Squares of differential operators for a quartic dispersion

(a) On the line, with p = −i d/dx, let H = p⁴ + 2px²p − p² + 6x². Enclose E₀, the infimum of ⟨H⟩.
(b) As in (a), with H = p⁴ + 2px²p − 2p² + 6x².
(c) As in (a), with H = p⁴ + 2px²p − 3p² + 6x².

Bounds are rounded outwards (lower ones down, upper ones up). Gaps and percentages come from the rounded numbers as printed.

(a) H is real, so take ψ real. Products are reduced by parts: ∫fψψ′ = −½∫f′ψ², ∫fψ′ψ″ = −½∫f′ψ′² and ∫fψψ″ = ∫(½f″ψ² − fψ′²).

The squares
  ‖ψ″ + (5/4)ψ‖² = ⟨p⁴ − (5/2)p² + 25/16⟩
  2‖xψ′‖² = ⟨2px²p⟩
  (3/2)‖ψ′ + 2xψ‖² = ⟨(3/2)p² + 6x² − 3⟩
add up to ⟨H − 23/16⟩, so E₀ ≥ 23/16 > 1.437.

Mixing xψ′ into the squares does better:
  ‖ψ″ + (11/8)xψ′ + (23/16)ψ‖² = ⟨p⁴ + (121/64)px²p − (17/4)p² + 23/256⟩
  (7/64)‖xψ′ + (3/14)ψ‖² = ⟨(7/64)px²p − 33/1792⟩
  (13/4)‖ψ′ + (35/26)xψ‖² = ⟨(13/4)p² + (1225/208)x² − 35/8⟩
  (23/208)‖xψ‖² = ⟨(23/208)x²⟩
These add up to ⟨H − 241/56⟩, so E₀ ≥ 241/56 > 4.303.

The state e^(−3x²/4) has ⟨p⁴⟩ = 27/16, ⟨px²p⟩ = 3/4, ⟨p²⟩ = 3/4 and ⟨x²⟩ = 1/3, so E₀ ≤ 27/16 + 3/2 − 3/4 + 2 = 71/16 < 4.438.

So 4.303 ≤ E₀ ≤ 4.438, a gap of 3.7% of the height above the least value of H's Weyl symbol (3.66). Numerically (uncertified) E₀ ≈ 4.4120. On the same scale the lower bounds 1.437 and 4.303 miss it by 81% and 3.0%, and the upper by 0.71%.

(b) The squares
  ‖ψ″ + (4/3)ψ‖² = ⟨p⁴ − (8/3)p² + 16/9⟩
  2‖xψ′‖² = ⟨2px²p⟩
  (2/3)‖ψ′ + 3xψ‖² = ⟨(2/3)p² + 6x² − 2⟩
add up to ⟨H − 2/9⟩, so E₀ ≥ 2/9 > 0.2222.

Mixing xψ′ into the squares does better:
  ‖ψ″ + (11/8)xψ′ + (3/2)ψ‖² = ⟨p⁴ + (121/64)px²p − (35/8)p² + 3/16⟩
  (7/64)‖xψ′ + (4/7)ψ‖² = ⟨(7/64)px²p − 3/112⟩
  (19/8)‖ψ′ + (30/19)xψ‖² = ⟨(19/8)p² + (225/38)x² − 15/4⟩
  (3/38)‖xψ‖² = ⟨(3/38)x²⟩
These add up to ⟨H − 201/56⟩, so E₀ ≥ 201/56 > 3.5892.

The state e^(−3x²/4) has ⟨p⁴⟩ = 27/16, ⟨px²p⟩ = 3/4, ⟨p²⟩ = 3/4 and ⟨x²⟩ = 1/3, so E₀ ≤ 27/16 + 3/2 − 3/2 + 2 = 59/16 = 3.6875.

So 3.5892 ≤ E₀ ≤ 3.6875, a gap of 2.7% of the height above the least value of H's Weyl symbol (3.68). Numerically (uncertified) E₀ ≈ 3.68408. On the same scale the lower bounds 0.2222 and 3.5892 miss it by 94% and 2.6%, and the upper by 0.093%.

(c) The squares
  ‖ψ″ + (5/3)ψ‖² = ⟨p⁴ − (10/3)p² + 25/9⟩
  2‖xψ′‖² = ⟨2px²p⟩
  (1/3)‖ψ′ + 4xψ‖² = ⟨(1/3)p² + (16/3)x² − 4/3⟩
  (2/3)‖xψ‖² = ⟨(2/3)x²⟩
add up to ⟨H + 13/9⟩, so E₀ ≥ −13/9 > −1.445.

Mixing xψ′ into the squares does better:
  ‖ψ″ + (7/5)xψ′ + (17/10)ψ‖² = ⟨p⁴ + (49/25)px²p − (24/5)p² + 51/100⟩
  (1/25)‖xψ′ + (1/2)ψ‖² = ⟨(1/25)px²p − 1/100⟩
  (9/5)‖ψ′ + (16/9)xψ‖² = ⟨(9/5)p² + (256/45)x² − 16/5⟩
  (14/45)‖xψ‖² = ⟨(14/45)x²⟩
These add up to ⟨H − 27/10⟩, so E₀ ≥ 27/10 = 2.7.

The state e^(−5x²/6) has ⟨p⁴⟩ = 25/12, ⟨px²p⟩ = 3/4, ⟨p²⟩ = 5/6 and ⟨x²⟩ = 3/10, so E₀ ≤ 25/12 + 3/2 − 5/2 + 9/5 = 173/60 < 2.884.

So 2.700 ≤ E₀ ≤ 2.884, a gap of 4.5% of the height above the least value of H's Weyl symbol (4.11). Numerically (uncertified) E₀ ≈ 2.8648. On the same scale the lower bounds −1.445 and 2.700 miss it by 105% and 4.0%, and the upper by 0.47%.